A donor with mass ratio 2, odd in z: finding a lower bound with a short, complete proof

An electron moves at distance r from a charge 1 fixed at the origin, and at distance ρ from the z axis. Its mass is 2 along z and 1 across, so throughout, the z terms of ∇² and of products of gradients are divided by 2. E is the lowest level with angular momentum 0 about the z axis that is odd in z. In the crystal's effective atomic units
  H = −∇²/2 + V, with V = −1/r.
A large variational calculation gives a computed E, which guides the searches but is not used in the proofs. The task is to prove a lower bound without a basis set, and to find an upper bound.

The configurations are 0 ≤ ρ ≤ r. The lowest state is unique and has no nodes beyond those that its symmetry forces, so it is χ times a function of r and ρ, where χ = z. As ∇²χ = 0, ∇²(χf) = χΔf, where Δf = ∇²f + 2∇χ·∇f/χ. Then
  |∇r|² = 1/2 + ρ²/(2r²), |∇ρ|² = 1, ∇r·∇ρ = ρ/r, Δr = 3/r − ρ²/(2r³), Δρ = 1/ρ.

The local energy of φ = χ exp(−S) is
  W = Hφ/φ = V + ΔS/2 − |∇S|²/2.
For any state ψ of this form, integration by parts gives ⟨ψ|H − W|ψ⟩ = ∫|∇ψ − ψ∇φ/φ|²/2 ≥ 0, so E ≥ inf W (Barta's inequality). Here S must be finite inside the region. It may have cusps, but no kink across a surface, which would add a delta function to W. To be checked by hand, the proof must be short, so allow at most 20 terms in the numerator of W minus a constant, as one fraction in r and ρ. Limits are for ε → 0⁺. Proved bounds are rounded outwards, the window comes from the printed bounds, and its percentage is rounded up.

A beam search adds simple terms to S one at a time, within that limit, with constants sized from the variational calculation. At each step it keeps up to three forms of S, judged by their gap to the computed E and the length of the numerator, and in all it tries about 55. The steps below retrace the winning form, and show in hindsight that all but the last fall short of the final bound. Each new term is compared with others that are picked afterwards, from those that do clearly worse, or from the best few of those that are too long for the search.

Start with S = αr, for which
  W = (3α − 2)/(2r) − αρ²/(4r³) − α²/4 − α²ρ²/(4r²).
A search over simple configurations finds one that bounds inf W from above.
  At r = 2, ρ = 2 (perpendicular to the axis), W is W₁ = −α²/2 + 5α/8 − 1/2.
So inf W ≤ W₁ = −39/128 − (8α − 5)²/128. Whatever the coefficients, that is at most −0.3.

Some candidates for a term βf, with all the coefficients optimized (computed):
  f | terms in the numerator | best β | inf W
  ρ⁴/(5 + r)² | 30 | no gain (meaning under about 1% of what is left to gain)
  ρ⁴/(2 + r)³ | 35 | −0.64 | −0.287
  ρ | 6 | no gain
  ρ²/r | 7 | −0.087 | −0.242
  ρ⁴/r³ | 10 | −0.18 | −0.245
Another candidate within the limit, ρ²/(2 + r), does better at this step. But the winning form has f = ρ²/r, for which Δf = 4/r − 6ρ²/r³ + 3ρ⁴/(2r⁵), so that S = αr + βρ²/r and
  W = (3α + 4β − 2)/(2r) − (α + 12β)ρ²/(4r³) + 3βρ⁴/(4r⁵) − 2β²ρ²/r² − (α − βρ²/r²)²/4 − ρ²(α − βρ²/r²)²/(4r²) − 2βρ²(α − βρ²/r²)/r².
A search over simple configurations finds a few that bound inf W from above.
  At r = ε, ρ = 0 (at the origin, along the axis), εW tends to C₁ = 3α/2 + 2β − 1, which must not be negative.
  At r = ε, ρ = ε (at the origin, perpendicular to the axis), εW tends to C₂ = 5α/4 − β/4 − 1, which must not be negative.
  At r = 1/ε, ρ = 1/ε (far away, perpendicular to the axis), W tends to W₁ = −α²/2 − αβ − β²/2.
So inf W ≤ W₁ + 3C₁/7 + C₂/7 = −α²/2 − αβ − β²/2 + 23α/28 + 23β/28 − 4/7 = −367/1568 − (28α + 28β − 23)²/1568. Whatever the coefficients, that is at most −0.234.

Some candidates for a term γf, with all the coefficients optimized (computed):
  f | terms in the numerator | best γ | inf W
  ln(2 + r) | 15 | 0.36 | −0.208
  ρ | 10 | 0.010 | −0.240
  ρ³/(2 + r)² | 51 | −0.092 | −0.191
The winning form has f = ln(2 + r), for which Δf = 3/(r(2 + r)) − ρ²/(2r³(2 + r)) − 1/(2(2 + r)²) − ρ²/(2r²(2 + r)²), so that S = αr + βρ²/r + γ ln(2 + r).
The optimum has α ≈ 0.758, β ≈ −0.157 and γ ≈ 0.358. To leave room to round the coefficients, aim for E ≥ −0.21.

Round the coefficients to fractions one at a time, optimizing the rest again. Repeat with larger denominators, and keep the shortest proof found. With S = 47r/60 − ρ²/(6r) + 7 ln(2 + r)/20,
  ∂S/∂r = 47/60 + ρ²/(6r²) + 7/(20(2 + r)) = (115r² + 20ρ² + 47r³ + 10rρ²)/(60r²(2 + r))
  ∂S/∂ρ = −ρ/(3r)
  ΔS = 101/(60r) + 73ρ²/(120r³) − ρ⁴/(4r⁵) + 21/(20r(2 + r)) − 7ρ²/(40r³(2 + r)) − 7/(40(2 + r)²) − 7ρ²/(40r²(2 + r)²)
Multiply W + 0.21 by D = 14400r⁶(2 + r)², which is positive, one part at a time:
  D(V + 0.21) = −57600r⁵ − 45504r⁶ − 2304r⁷ + 3024r⁸
  DΔS/2 = 63600r⁵ + 15000r³ρ² − 7200rρ⁴ + 54780r⁶ + 15000r⁴ρ² − 7200r²ρ⁴ + 12120r⁷ + 4380r⁵ρ² − 1800r³ρ⁴
  D|∇S|²/2 = (115r² + 20ρ² + 47r³ + 10rρ²)²(r² + ρ²) − 80r²ρ²(115r² + 20ρ² + 47r³ + 10rρ²)(2 + r) + 800r⁴ρ²(2 + r)²
    = 13225r⁶ + 2625r⁴ρ² + 1800r²ρ⁴ + 400ρ⁶ + 10810r⁷ + 1470r⁵ρ² + 1380r³ρ⁴ + 400rρ⁶ + 2209r⁸ + 189r⁶ρ² + 240r⁴ρ⁴ + 100r²ρ⁶
  N = D(W + 0.21) = 6000r⁵ + 15000r³ρ² − 7200rρ⁴ − 3949r⁶ + 12375r⁴ρ² − 9000r²ρ⁴ − 400ρ⁶ − 994r⁷ + 2910r⁵ρ² − 3180r³ρ⁴ − 400rρ⁶ + 815r⁸ − 189r⁶ρ² − 240r⁴ρ⁴ − 100r²ρ⁶
W is lowest near r = 4.4, ρ = 4.4, so try simple squares, including some that are small there, along with factors that can't be negative in any configuration, and choose among them by linear programming:
  N = 2r³(38 + 45r)(5 − 3r)²(r² − ρ²) + 1000r³(2 − r)²(r² − ρ²) + 280r⁴ρ²(4 − r)² + 550r³ρ²(5 − r)² + 5(10r³ + 1440rρ² + 7r⁴ + 1880r²ρ² + 80ρ⁴ + 716r³ρ² + 80rρ⁴ + 68r⁴ρ² + 20r²ρ⁴)(r² − ρ²) + 50r⁵ + 46r⁶ + 22r⁷ + 4r⁵ρ² + 5r⁸ + r⁶ρ²
In the final forms, every term is a product of squares and of factors that are nonnegative in the allowed ranges, so W ≥ −0.21 everywhere, and E ≥ −0.21.

For an upper bound, try ψ = χP exp(−S), with S = αr and P a polynomial. With the parameters optimized (computed), a constant polynomial gives −0.1786.
For one more term in it, eight candidates are tried. The best, and a few of those that do clearly worse, would give:
  rρ²: −0.1815
  r: −0.1786
  ρ⁴: −0.1798
  r³: −0.1786
  ρ²: −0.1847
Keep ρ².

Take S = 5r/6 and P = 18 + ρ². By the variational principle E ≤ ⟨WP² + |∇P|²/2⟩/⟨P²⟩, where ⟨X⟩ is the mean of X with weight |χ|² exp(−2S). Here
  W = V + ΔS/2 − |∇S|²/2 = 1/(4r) − 5ρ²/(24r³) − 25/144 − 25ρ²/(144r²)
  P² = 324 + 36ρ² + ρ⁴
  |∇P|²/2 = 2ρ²
Averaged over directions with weight |χ|², ρ² → 2r²/5, ρ⁴ → 8r⁴/35 and ρ⁶ → 16r⁶/105. The radial integral has the weight r⁴, with r from 0 to ∞. Every integrand is then a polynomial times an exponential, and ∫rⁿ exp(−kr) = n!/kⁿ⁺¹. This gives ⟨1/r⟩ = 5/12, ⟨ρ²/r³⟩ = 1/6, ⟨ρ²/r²⟩ = 2/5, ⟨ρ²/r⟩ = 6/5, ⟨ρ⁴/r³⟩ = 24/35, ⟨ρ⁴/r²⟩ = 432/175, ⟨ρ²⟩ = 108/25, ⟨ρ⁴/r⟩ = 1296/125, ⟨ρ⁶/r³⟩ = 864/125, ⟨ρ⁶/r²⟩ ≈ 33.18 and ⟨ρ⁴⟩ ≈ 49.77.
With the exact means, ⟨P²⟩ ≈ 529.29 and ⟨WP² + |∇P|²/2⟩ ≈ −97.629, which proves E ≤ −0.1844.

Together, −0.21 ≤ E ≤ −0.1844, a window of 0.0256. The continuum for this symmetry starts at 0, so the state is bound, and the window is at most 14% of its binding energy.